Casimir bounds for Mn₆Fe₃ as a 9-site fragment of the triangular lattice

Sites 1, 2, 4, 7, 8, 9 are Mn²⁺ (s = 5/2); sites 3, 5, 6 are Fe³⁺ (s = 5/2). H = Σ J Sᵢ·Sⱼ over 10 bonds (model values, cm⁻¹):
J = 20 on 3–4, 4–5, 5–7, 6–7
J = 10 on 3–5, 5–6
J = 6 on 1–2, 2–4, 7–8, 8–9
Bound E₀, the lowest of its 1.0×10⁷ energies, by splitting H into solvable pieces.

Bounds are rounded outwards (lower ones down, upper ones up). Gaps, the slack and its shares come from the printed numbers.

If H is a sum of pieces, E₀ is at least the sum of their lowest eigenvalues. S(A) sums the spins on the sites A, so S(A)² = Σ s(s+1) + 2Σ Sᵢ·Sⱼ. Two such spins of sizes a and b, coupled to c (written a ⊗ b → c), have S(A)·S(B) = [c(c+1) − a(a+1) − b(b+1)]/2. Images are under (1 9)(2 8)(3 6)(4 7).

Minimizing each bond, E₀ ≥ −4×6×(5/2)×(5/2 + 1) − 4×20×(5/2)×(5/2 + 1) − 2×10×(5/2)×(5/2 + 1) = −1085. That would need S₅·S(3,4,6,7) = −4×8.75 = −35, below its minimum −27.5.

A star is a site with some of its neighbours. A linear program shares the couplings among stars:
  5 S₅·S(3,4,6,7) ≥ −5×(5/2)×(10 + 1) = −137.5
  6 S₂·S(1,4) ≥ −6×(5/2)×(5 + 1) = −90; likewise S₈·S(7,9)
  5 S₃·S(4,5) ≥ −5×(5/2)×(5 + 1) = −75; likewise S₆·S(5,7)
  15 S₄·S(3,5) ≥ −15×(5/2)×(5 + 1) = −225; likewise S₇·S(5,6)
Pairs in several pieces get their full J: 15 + 5 = 20 on 3–4, 4–5; 2×5 = 10 on 3–5 (and pairs equivalent by symmetry). So E₀ ≥ −137.5 − 2×90 − 2×75 − 2×225 = −917.5. No weights do better: ⟨Sᵢ·Sⱼ⟩ = −8.75 on 1–2, 8–9; −6.25 on 2–4, 7–8; −8.125 on 3–4, 6–7; −6.875 on 3–5, 4–5, 5–6, 5–7 obeys all such inequalities at this energy. But it makes S(3,4,5)² = 26.25 + 2×(−8.125 − 2×6.875) = −17.5, below its minimum 0.75.

Adding triangles:
  6 S₂·S(1,4) ≥ −6×(5/2)×(5 + 1) = −90; likewise S₈·S(7,9)
  5 S(3,4,5)² ≥ 5×(1/2)×(3/2) = 3.75; likewise S(5,6,7)²
  10 S₄·S(3,5) ≥ −10×(5/2)×(5 + 1) = −150; likewise S₇·S(5,6)
Pairs in several pieces get their full J: 2×10 = 20 on 3–4, 4–5 (and pairs equivalent by symmetry). Subtract the squares' s(s+1) terms, 30×8.75 = 262.5. So E₀ ≥ −2×90 + 2×3.75 − 2×150 − 262.5 = −735.

S(A)², S(B)² and S(A)·S(B) commute, so mixed pieces are solvable too, bonded or not:
  6 S₂·S(1,4) ≥ −6×(5/2)×(5 + 1) = −90; likewise S₈·S(7,9)
  20 S₄·S(3,5) + 5 S(3,5)² is least at 5/2 ⊗ 5 → 5/2: 20×(−15) + 5×30 = −150 [2 images]
Subtract the squares' s(s+1) terms, 20×8.75 = 175. So E₀ ≥ −2×90 − 2×150 − 175 = −655.

Any state's mean energy bounds E₀ from above. A collinear state with 2, 3, 5, 6, 8 down frustrates 3–5, 5–6 and gives −4×125 − 4×37.5 + 2×62.5 = −525. In a coupled state Sᵢ acts as gᵢS(A) (projection theorem), with g = 1 at first. Joining A to B adds the energy K times the product S(A)·S(B), where K = Σ J gᵢgⱼ over the bonds between them:
  Align S(2,3) to 5: g = 1/2.
  S₁ with S(2,3), 5/2 ⊗ 5 → 5/2: product (8.75 − 8.75 − 30)/2 = −15, K = 6×(1/2) = 3, energy −45; g scales by (8.75 − 15)/8.75 = −5/7 and 12/7.
  S(1,2,3) with S₅, 5/2 ⊗ 5/2 → 5: product (30 − 8.75 − 8.75)/2 = 6.25, K = 10×(6/7) = 60/7, energy 375/7; g scales by 1/2 and 1/2.
  S(1,2,3,5) with S₄, 5 ⊗ 5/2 → 5/2: product (8.75 − 30 − 8.75)/2 = −15, K = 6×(3/7) + 20×(3/7) + 20×(1/2) = 148/7, energy −2220/7; g scales by (30 − 15)/8.75 = 12/7 and −5/7.
  S(1…5) with S₈, 5/2 ⊗ 5/2 → 5: product (30 − 8.75 − 8.75)/2 = 6.25, K = 0, energy 0; g scales by 1/2 and 1/2.
  S(1…5,8) with S₉, 5 ⊗ 5/2 → 5/2: product (8.75 − 30 − 8.75)/2 = −15, K = 6×(1/2) = 3, energy −45; g scales by (30 − 15)/8.75 = 12/7 and −5/7.
  S(1…5,8,9) with S₆, 5/2 ⊗ 5/2 → 5: product (30 − 8.75 − 8.75)/2 = 6.25, K = 10×(36/49) = 360/49, energy 2250/49; g scales by 1/2 and 1/2.
  S(1…6,8,9) with S₇, 5 ⊗ 5/2 → 5/2: product (8.75 − 30 − 8.75)/2 = −15, K = 20×(18/49) + 20×(1/2) + 6×(3/7) = 976/49, energy −14640/49.
So E₀ ≤ −2×45 + 375/7 − 2220/7 + 2250/49 − 14640/49 = −4245/7, with S = 5/2.

method | certified E₀ | relative gap to −629.61
10 bonds | ≥ −1085.00 | 72%
+ 23 stars | ≥ −917.50 | 46%
+ 2 triangles | ≥ −735.00 | 17%
4 pieces as above | ≥ −655.00 | 4.0%
SDP, ⟨O†O⟩ ≥ 0 for O linear in the spins (20 moments, <0.1 s) | ≥ −735.01 | 17%
SDP, O quadratic (366 moments, 0.3 s) | ≥ −633.12 | 0.56%
collinear | ≤ −525.00 | 17%
coupled | ≤ −606.42 | 3.7%
matrix-product state (80 multiplets kept, S = 5/2, 2 s) | ≤ −629.61 | 0

Uncertified ⟨Sᵢ·Sⱼ⟩, averaged over images, in the matrix-product state (coupled state in brackets): −8.05 (−7.50) on 1–2, −5.64 (−6.43) on 2–4, −7.38 (−6.96) on 3–4, 5.50 (4.97) on 3–5, −7.00 (−6.51) on 4–5. The last split's slack, −629.61 + 655 = 25.39, divides among its pieces by how far their means in that state (from unrounded correlations) exceed their minima:
piece | mean | minimum | share with images
6 S₂·S(1,4) | −82.17 | −90 | 62%
20 S₄·S(3,5) + 5 S(3,5)² | −145.13 | −150 | 38%